A Delsarte–Yudin test of the axes through a regular simplex with 11 vertices as a ground state of (1 − r²)³ on ℝP⁹

N = 11 undirected axes in ℝ¹⁰ act as classical particles. Two at an angle θ have the distance r = sin θ. The energy E sums (1 − r²)³ over all 55 pairs, and E₀ is its minimum. The candidate is the axes through the vectors in ℝ¹¹ with 1 entry 10 and 10 entries −1, normalized, in the hyperplane of zero sum.

Each has squared length 110. Moving j of the positive entries, in C(1, j) C(10, j) ways, lowers the dot product by 121j, so the inner product of the unit vectors is 1 − (11/10)j. For axes these inner products are squared.

With t = cos²θ, a pair has f(t) = t³. The zonal polynomials of ℝP⁹ are P₁ = (10t − 1)/9, P₂ = (56t² − 24t + 1)/33, P₃ = (1344t³ − 1120t² + 210t − 5)/429, … Decimals are calculated from unrounded values, and then rounded.
t | partners n | f | P₁ | P₂ | P₃
1/100 | 10 | 1/1000000 | −1/10 | 29/1250 | −2851/406250
So E/N = ½ Σ n f = 1/200000. The candidate's structure factors S_k = 1 + Σ n P_k are S₁ = 0, S₂ = 154/125, S₃ = 37774/40625, so it's a 1-design. Any configuration's S_k are sums of squares, and for h = Σ c_k P_k,
2E/N = 11c₀ − h(1) + Σ n (f − h) + Σ_(k≥1) c_k S_k.
A bound needs h ≤ f and c₁, c₂, … ≥ 0.

Equality needs h to touch f at the candidate's value of t, tangentially. That takes degree 1, which the design's strength covers. At t = 1/100, f = 1/1000000 and f′ = 3/10000, so the tangent is h = 7/250000 + (27/100000) P₁. The slack f − h = (1/50)(t − 1/100)²(1 + 50t) is nonnegative on [0, 1).

Hence E₀/N ≥ (11c₀ − h(1))/2 = (11 × 7/250000 − 149/500000)/2. Both slack sums vanish exactly on the candidate, so it is a ground state, and E₀/N = 0.00000500000 exactly. Newton's products have no negative coefficient on P₁, P₂, …, so the proof works for every f with nonnegative derivatives: the candidate is universally optimal in Cohn and Kumar's sense.